A correlation in the repulsive lattice gas on the bilayer Lieb lattice

The infinite bilayer Lieb lattice has sites A to F in each cell (x,y). The bonds are A–B, A–C, A–C(−1,0), A–E, A–E(0,−1), B–D, B–D(−1,0), B–F, B–F(0,−1), C–D, E–F and their translates, where a bare letter means cell 0. Each site holds n = 0 or 1 particles. The Boltzmann weight has a factor (1/5)^(nᵢnⱼ) for each bond and 5^nᵢ for each site. Bound ⟨nᵢnⱼ⟩ on sites B and F(0,−1), averaged over the lattice's symmetries, in any periodic Gibbs state.

Bounds are rounded outwards (lower ones down, upper ones up), and the gaps between them come from the printed numbers.

Averaging over lattice symmetries keeps a state Gibbs. In a Gibbs state any finite set of free sites has Boltzmann probabilities given its boundary (the Dobrushin–Lanford–Ruelle equations), but the boundary's distribution is unknown. So any quantity's average lies between its least and greatest conditional mean, and terms that average to zero by symmetry may be added to it first. The tables give these conditional means, with one boundary state for each distinct row of means, and in each ⟨X⟩ is the wanted average.

Let site 0 = A be free, with the boundary 1 = B, 2 = C, 3 = C(−1,0), 4 = E, 5 = E(0,−1). Take X = (n₀n₂ + n₀n₃ + n₀n₄ + n₀n₅)/4, Y = n₀ and V = n₁. By symmetry ⟨Y⟩ = ⟨V⟩.
boundary | odds 0:1 | X | Y | V | X − (1/16)(Y − V)
00000 | 1:5 | 0 | 5/6 | 0 | −0.052
00001 | 1:1 | 1/8 | 1/2 | 0 | 3/32
00011 | 5:1 | 1/12 | 1/6 | 0 | 0.073
00111 | 25:1 | 3/104 | 1/26 | 0 | 0.026
01111 | 125:1 | 1/126 | 1/126 | 0 | 0.007
10000 | 1:1 | 0 | 1/2 | 1 | 0.031
10001 | 5:1 | 1/24 | 1/6 | 1 | 3/32
10011 | 25:1 | 1/52 | 1/26 | 1 | 0.079
10111 | 125:1 | 1/168 | 1/126 | 1 | 0.068
11111 | 625:1 | 1/626 | 1/626 | 1 | 0.064
X is least at 00000 and 10000, so ⟨X⟩ ≥ 0. X − (1/16)(Y − V) is greatest at 00001 and 10001, so ⟨X⟩ ≤ 3/32.

Let sites 0 = C(−1,0), 1 = D(−1,0) and 2 = A be free, with the boundary 3 = A(−1,0), 4 = B(−1,0), 5 = B, 6 = C, 7 = E, 8 = E(0,−1). Take X = n₀n₂, Y = (n₀n₃ + n₁n₄ + n₁n₅ + n₂n₆ + n₂n₇ + n₂n₈)/6, V = n₁n₄ and W = n₀n₃. By symmetry ⟨X⟩ = ⟨Y⟩, ⟨X⟩ = ⟨V⟩ and ⟨X⟩ = ⟨W⟩.
boundary | X | Y | V | W | X − (5/4)(X − Y) + (1/5)(X − V) + (1/8)(X − W) | X − (50/49)(X − Y) + (9/53)(X − V) + (3/16)(X − W)
000000 | 5/28 | 0 | 0 | 0 | 0.013 | 0.060
000001 | 1/12 | 1/18 | 0 | 0 | 0.076 | 0.0848
000011 | 1/44 | 1/33 | 0 | 0 | 0.040 | 0.039
000111 | 1/204 | 1/102 | 0 | 0 | 0.013 | 0.012
001000 | 3/28 | 1/21 | 0 | 0 | 0.068 | 0.0847
001001 | 1/36 | 1/18 | 0 | 0 | 0.072 | 0.066
001011 | 3/508 | 6/127 | 0 | 0 | 0.059 | 0.050
001111 | 1/836 | 0.0433 | 0 | 0 | 0.054 | 0.045
010000 | 1/4 | 1/18 | 1/3 | 0 | 0.022 | 0.084
010001 | 3/28 | 2/21 | 2/7 | 0 | 0.070 | 0.0848
010011 | 1/36 | 11/162 | 7/27 | 0 | 0.035 | 0.035
010111 | 3/508 | 19/381 | 32/127 | 0 | 0.0124 | 0.010
011000 | 13/108 | 2/81 | 2/27 | 0 | 0.025 | 0.053
011001 | 13/428 | 7/214 | 7/107 | 0 | 0.030 | 0.033
011011 | 1/156 | 1/39 | 32/507 | 0 | 0.020 | 0.018
011111 | 0.0013 | 0.0223 | 0.0626 | 0 | 0.015 | 0.013
100000 | 1/20 | 1/60 | 0 | 1/10 | 29/2400 | 0.015
100001 | 1/36 | 11/108 | 0 | 1/6 | 0.109 | 0.082
100011 | 1/116 | 1/12 | 0 | 13/58 | 0.077 | 0.046
100111 | 1/516 | 29/516 | 0 | 21/86 | 0.040 | 0.012
101000 | 3/68 | 23/204 | 0 | 9/34 | 0.111 | 0.080
101001 | 1/76 | 97/684 | 0 | 13/38 | 0.135 | 0.0850
101011 | 3/1028 | 0.133 | 0 | 189/514 | 0.121 | 0.068
101111 | 1/1676 | 0.1276 | 0 | 313/838 | 0.113 | 0.060
110000 | 1/12 | 11/108 | 4/9 | 1/6 | 0.024 | 0.025
110001 | 3/68 | 37/204 | 7/17 | 9/34 | 0.115 | 0.080
110011 | 1/76 | 37/228 | 22/57 | 13/38 | 0.084 | 0.040
110111 | 3/1028 | 0.138 | 97/257 | 189/514 | 0.051 | 0.009
111000 | 13/228 | 67/684 | 7/57 | 13/38 | 0.059 | 0.034
111001 | 13/788 | 0.127 | 22/197 | 169/394 | 0.084 | 0.036
111011 | 1/276 | 0.120 | 97/897 | 21/46 | 0.072 | 0.020
111111 | 0.001 | 0.115 | 0.107 | 0.463 | 0.065 | 0.013
X − (5/4)(X − Y) + (1/5)(X − V) + (1/8)(X − W) is least at 100000, so ⟨X⟩ ≥ 29/2400. X − (50/49)(X − Y) + (9/53)(X − V) + (3/16)(X − W) is greatest at 101001, so ⟨X⟩ ≤ 0.0850.

Using every such identity gives a linear program for the boundary states' probabilities. Each row below adds one set of free sites, which replaces any that it contains. Gaps are relative to |⟨nᵢnⱼ⟩|, which is 0.0465 at the last row's midpoint.
region added | unknowns | ⟨nᵢnⱼ⟩ ≥ | ⟨nᵢnⱼ⟩ ≤ | gap | time
each single site | 18 | 0.014 | 0.081 | 144% | 0.02 s
C, D | 19 | 0.018 | 0.077 | 127% | 0.01 s
C(−1,0), A | 55 | 0.031 | 0.063 | 69% | 0.03 s
A, B | 89 | 0.031 | 0.060 | 62% | 0.04 s
C(−1,0), D(−1,0), A | 82 | 0.032 | 0.058 | 56% | 0.03 s
C(−1,0), A, C | 142 | 0.036 | 0.057 | 45% | 0.07 s
C(−1,0), D(−1,0), A, C | 130 | 0.037 | 0.057 | 43% | 0.06 s
C(−1,0), D(−1,0), A, C, D | 94 | 0.037 | 0.057 | 43% | 0.05 s
C(−1,0), D(−1,0), A, B, C, D | 58 | 0.037 | 0.057 | 43% | 0.05 s
E(0,−1), C(−1,0), D(−1,0), A, B, C, D | 160 | 0.038 | 0.055 | 37% | 0.3 s

In row 9, the range is [0.008, 0.105] from one region and its own symmetries alone, [0.029, 0.080] with identities between single sites and [0.033, 0.057] with those between pairs. With the weight (1/5)^(nᵢnⱼ) changed to w^(nᵢnⱼ), row 9 gives [0.006, 0.017] at w = 1/15, [0.016, 0.033] at w = 1/8, [0.095, 0.115] at w = 1/3 and [0.210, 0.223] at w = 1/2.